Three proposed lower bounds for masses 5, 1 and 1 and charges −1, −1/2 and 5

In the 3D continuum (ħ = 1), three particles with masses 5, 1 and 1 and charges −1, −1/2 and 5 have
H = p₁²/10 + p₂²/2 + p₃²/2 + 1/(2r₁₂) − 5/r₁₃ − 5/(2r₂₃).
E is the bottom of the spectrum at zero total momentum, with no exchange symmetry imposed.
Test these claims.
(a) With reduced masses 5/6 and 1/2, the cross term p₁·p₂ vanishes for s orbitals and the repulsion is positive, so E ≥ −125/12 − 25/16.
(b) With reduced masses the bare state is exp(−25r₁₃/6 − 5r₂₃/4), where ⟨r₁₂⟩ ≤ 1.267. Bazley's projection gives E ≥ −575/48 + min((1/2)/1.267, 75/64).
(c) p₃² = (p₁ + p₂)² ≤ 2p₁² + 2p₂² decouples the particles, with masses 5/11 and 1/3. Dropping the repulsion, E ≥ −(5/11)·5²/2 − (1/3)·(5/2)²/2.

Final and intermediate bounds are rounded outwards (lower ones down, upper ones up) unless marked otherwise, with their coefficients rounded in the safe direction and the masses around a fixed centre up. The gap comes from the printed bounds.

1. A trial state. Any state's mean energy bounds E from above. Put r₁₂ = x + y, r₁₃ = x + z, r₂₃ = y + z, with volume r₁₂r₁₃r₂₃ dx dy dz. For the weight exp(−αx − βy − γz), let Π = αβγ. In units of 1/Π³, the overlap (the integral of 1) is 2(α + β + γ)(αβ + αγ + βγ) − 4Π, and the integral of 1/r₁₂ is 2α²β² + (α + β + γ)Π. By parts, ψ = e^(−F) has ⟨p²⟩ = ⟨∇²F⟩/2. Take ψ = exp(−3r₁₂/2 − 7r₁₃ − r₂₃).
ψ² has (α, β, γ) = (17, 5, 16), Π = 1360 and overlap 2·38·437 − 4·1360 = 27772. 1/r₁₂ gives 2·85² + 51680 = 66130, 1/r₁₃ gives 2·272² + 51680 = 199648 and 1/r₂₃ gives 2·80² + 51680 = 64480.
Then p₁² gives (3/2)·66130 + 7·199648 = 1496731, p₂² gives (3/2)·66130 + 64480 = 163675 and p₃² gives 7·199648 + 64480 = 1462016. The kinetic energy is 0.1·1496731 + (1/2)·163675 + (1/2)·1462016 = 962518.6 and the net attraction is −(1/2)·66130 + 5·199648 + (5/2)·64480 = 1126375.
Multiplying the exponents by λ gives ⟨H⟩ ≤ 34.65788λ² − 40.55793λ. At λ ≈ 0.5851, E ≤ −40.55793²/(4·34.65788) ≤ −11.8655.

2. A bound that holds. Since p₃² = (p₁ + p₂)² = 3p₁²/8 − 0.6p₂² + 1.6((5/8)p₁ + p₂)², the kinetic energy is at least that of masses 1.74 and 5/2 around a fixed centre. Without 1/(2r₁₂) the ground state is exp(−8.7r₁₃ − 25r₂₃/4), at −87/4 − 125/16 = −473/16, and the next level is 375/64 higher. The bare ground state has ⟨r₁₂⟩ = 3/17.4 + 3/(25/2) − (3·8.7² + 7·8.7·(25/4) + 3·(25/4)²)/(2·14.95³) ≤ 0.3040, so by Cauchy–Schwarz 1/(2r₁₂) is at least (1/2)/0.3040 times its projector. That lifts this one state and leaves the next level where it is.
E ≥ −473/16 + min((1/2)/0.3040, 375/64) = −8487/304 ≥ −27.9178.

3. The claims.
(a) comes to about −11.9792, which the bounds here don't decide. The argument fails. The term p₁·p₂ takes both signs, and a correlated state can make it negative.
(b) comes to −11.5846 (rounded down), and is false: the trial state lies at least 0.2809 below it. That state isn't an eigenfunction without repulsion. The term p₁·p₂ takes both signs, and a correlated state can make it negative.
(c) comes to −6.7235 (rounded down), and is false: the trial state lies at least 5.142 below it. That raises the kinetic energy, where a lower bound has to lower it.

Result: −27.9178 ≤ E ≤ −11.8655. The gap is 135% of the trial state's total binding, 11.8655.